CH₃ torsion in 2-methyl-1,4-benzoquinone: the A–E splitting

The CH₃ group of 2-methyl-1,4-benzoquinone (SMILES CC1=CC(=O)C=CC1=O) turns about its C–C bond. In cm⁻¹, on 2π-periodic functions,

H = −5.34 d²/dφ² + V, V = 514(1 − cos 3φ)/2 − 3(1 − cos 6φ)/2.

V was fitted to MP2/def2-TZVP energies along a relaxed scan, and F = 5.34 comes from the reduced moment of inertia; the rounded numbers define H.

H mixes the waves exp(imφ) only within a class of m modulo 3. Let E_A and E_E be the lowest levels for m ≡ 0 and m ≡ 1, and bound δ = E_E − E_A. All claims are about this model, not about experiment.

Bounds, including derived ones, are rounded outwards (lower ones down, upper ones up). Widths, ratios and the difference of two Ritz values come from the printed numbers.

With c = cos 3φ, V = 254 − 257c + 3c² ≥ 0. The positive function exp(bc) has local energy Hψ/ψ = V + 48.06(bc − b²(1 − c²)). At b = 1.5 that is 145.865 − 184.91c + 111.135c², least at c = 0.832, so by Barta's inequality both levels are at least 68.95.

In plane waves the diagonal is 5.34m² + 255.5, and m is coupled to m ± 3 by −128.5 and to m ± 6 by 0.75. For E_E keep the 5 waves m = −5, −2, 1, 4, 7, whose diagonal entries are 389, 276.86, 260.84, 340.94, 517.16. The lowest eigenvector of this block is about (0.238, 0.583, 0.670, 0.378, 0.109), and gives E_E ≤ 77.03.

Since V ≥ 0 and E_E ≤ 77.1, on the omitted waves H − E_E is at least the diagonal matrix 5.34m² − 77.1, which is 264.66 at m = −8, 456.9 at m = 10, 569.04 at m = −11 and 825.36 at m = 13, and larger beyond. Eliminating them (a Schur complement) therefore takes at most Σₘ H_am H_mb/(5.34m² − 77.1) from the block, as a matrix in a and b. The corners lose 128.5²/264.66 + 0.75²/569.04 = 62.391 at m = −5 and 128.5²/456.9 + 0.75²/825.36 = 36.140 at m = 7; the off-diagonal entries beside them lose −0.364 and −0.211, and the diagonal loses 0.00213 at m = −2 and 0.00123 at m = 4. With 72.30 subtracted from its diagonal, the lowered block has the positive pivots 254.3, 140.0, 71.28, 39.46, 0.28. So E_E ≥ 72.30.

Keeping more waves of least |m| in each class gives:

waves | E_A | E_E | δ | width/final δ | time
1 | ≤ 255.5 | ≤ 260.9 | no bound | – | 1 ms
3 | [2, 97] | [−247, 100] | [−344, 98] | 160000 | 8 ms
5 | [73.51, 76.31] | [72.30, 77.03] | [−4.1, 3.6] | 2800 | 20 ms
7 | [74.705, 74.769] | [74.68, 74.82] | [−0.09, 0.12] | 78 | 30 ms
9 | [74.72272, 74.72340] | [74.7252, 74.7270] | [0.0018, 0.0043] | 0.92 | 50 ms
11 | [74.7228465, 74.7228501] | [74.725554, 74.725566] | [0.002703, 0.002720] | 0.0063 | 70 ms
13 | [74.722847010, 74.722847020] | [74.725556271, 74.725556309] | [0.002709251, 0.002709299] | 1.8×10⁻⁵ | 100 ms

With 1 wave the omitted floor, 48.06 at |m| = 3, is not above the rounded upper bound 255.5, so E_A has no Schur bound. Barta's bound misses E_A by 5.8, or 2100 times δ, and the Schur bound overtakes it with 5 waves. The two levels' brackets separate with 9 waves. The difference of two Ritz values is no bound: with 7 waves it is 0.051. For 2-methyl-1,4-benzoquinone the splitting is 81.221 to 81.223 MHz, 0.000507 of the free rotor's value 5.34 cm⁻¹.

Changing one thing at a time:

change | waves | E_A | δ | lower end/0.002709251
CD₃ (F = 2.71) | 17 | [53.858, 53.859] | [1.211×10⁻⁵, 1.212×10⁻⁵] | 0.00447
CT₃ (F = 1.83) | 21 | [44.479, 44.480] | [2.096×10⁻⁷, 2.097×10⁻⁷] | 7.74×10⁻⁵
cos 6φ term dropped | 13 | [75.449, 75.450] | [0.00263675, 0.00263684] | 0.973
coefficient 514 lowered to 440 | 13 | [68.787, 68.788] | [0.006374, 0.006376] | 2.35
coefficient 514 raised to 590 | 15 | [80.380, 80.381] | [0.001186, 0.001187] | 0.438

Without the term in cos 6φ H is Mathieu's operator with q = 514/48.06 ≈ 10.6950. The deep-well formula 288.36·√(2/π)·q^(3/4)·exp(−4√q) gives 0.002836, which is 1.08 times the certified 0.00263675.

Gaps and ratios use the printed bounds unless stated. Intermediate decimals and uncertified values are each rounded from full precision. The final splitting is the row with 13 waves.